Bound states of a network with eight attractive vertices and four leads

The wires are AB, AC, BH, BJ, CD, CE, DG, EF, FH, FI, GI, GJ of length 1. Half-infinite leads start at B, E, I and J. A continuous ψ has the energy ∫ψ′² + Σαψ(vertex)², with α = −1 at A, B, C, E, G, H, I and J; α = 0 at F; α = 2 at D. Count the levels λ = −κ² below the continuum, and bound them.

Bounds on λ and κ are rounded outwards (lower ones down, upper ones up), and for the supersolution κ coth κℓ is rounded down and κ/sinh κℓ up. Percentages and factors come from the printed bounds, and are rounded up.

For given vertex values, named after the vertices, the least energy is approached with ψ linear on the wires and nearly constant on the leads:

A² + 2B² + 2C² + 4D² + E² + 3F² + 2G² + H² + I² + J² − 2AB − 2AC − 2BH − 2BJ − 2CD − 2CE − 2DG − 2EF − 2FH − 2FI − 2GI − 2GJ
= (A − B − C)² + 4(D − C/4 − G/4)² + (E − C − F)² + (H − B − F)² + (I − F − G)² + (J − B − G)² − (B + C + F + G)² + F² + (3/4)(C + G)².

With one negative square, there is exactly one negative level. Only nine squares appear, so there is also a bounded solution at exactly zero energy.

Cutting every wire at its midpoint lowers all levels, and forcing ψ = 0 at a vertex's neighbours raises the lowest. Either way, each attractive vertex is left at the centre of a star, whose κ solves one equation.

vertex | cut star | pinned star
A, H | κ[2 tanh(κ/2)] = 1, κ ≤ 1.044 | unbound: Σ1/ℓ = 2 ≥ 1
B | κ[1 + 3 tanh(κ/2)] = 1, κ ≤ 0.553 | unbound: Σ1/ℓ = 3 ≥ 1
C, G | κ[3 tanh(κ/2)] = 1, κ ≤ 0.84 | unbound: Σ1/ℓ = 3 ≥ 1
E, I, J | κ[1 + 2 tanh(κ/2)] = 1, κ ≤ 0.624 | unbound: Σ1/ℓ = 2 ≥ 1

So λ₁ ≥ −1.09. No pinned star binds, though the network does.

For given vertex values, the least energy plus κ²∫ψ² is a quadratic form. Its matrix Q has the diagonal α + κ×(leads) + Σκ coth κℓ and the off-diagonals −κ/sinh κℓ. At κ = 0.69, (κ coth κℓ, κ/sinh κℓ) is (1.153, 0.925) for ℓ = 1. Rounded down and applied to (100, 72, 69, 26, 57, 52, 49, 88, 47, 57), Q gives

A: 1.306×100 − 0.925×(72 + 69) = 0.175
B: 3.149×72 − 0.925×(100 + 88 + 57) = 0.103
C: 2.459×69 − 0.925×(100 + 26 + 57) = 0.396
D: 4.306×26 − 0.925×(69 + 49) = 2.806
E: 1.996×57 − 0.925×(69 + 52) = 1.847
F: 3.459×52 − 0.925×(57 + 88 + 47) = 2.268
G: 2.459×49 − 0.925×(26 + 47 + 57) = 0.241
H: 1.306×88 − 0.925×(72 + 52) = 0.228
I: 1.996×47 − 0.925×(52 + 49) = 0.387
J: 1.996×57 − 0.925×(72 + 49) = 1.847

Such a positive vector with no negative row (a supersolution) makes Q positive semidefinite, so λ₁ ≥ −0.4761. In general Q has one negative pivot for each level below −κ². Take the pivots from A to J.

At κ = 0.683 they are 1.30, 2.48, 1.62, 3.77, 1.38, 2.83, 2.21, 0.513, 0.997, 0.021, and at 0.682 the negative one is J's −0.0019, so −0.4665 ≤ λ₁ ≤ −0.4651.

Against that upper bound, κ² of the deepest cut star overstates the binding energy by at most a factor of 2.4, and the supersolution, with κ set just above the numerical ground state's, overstates it by at most 2.4%.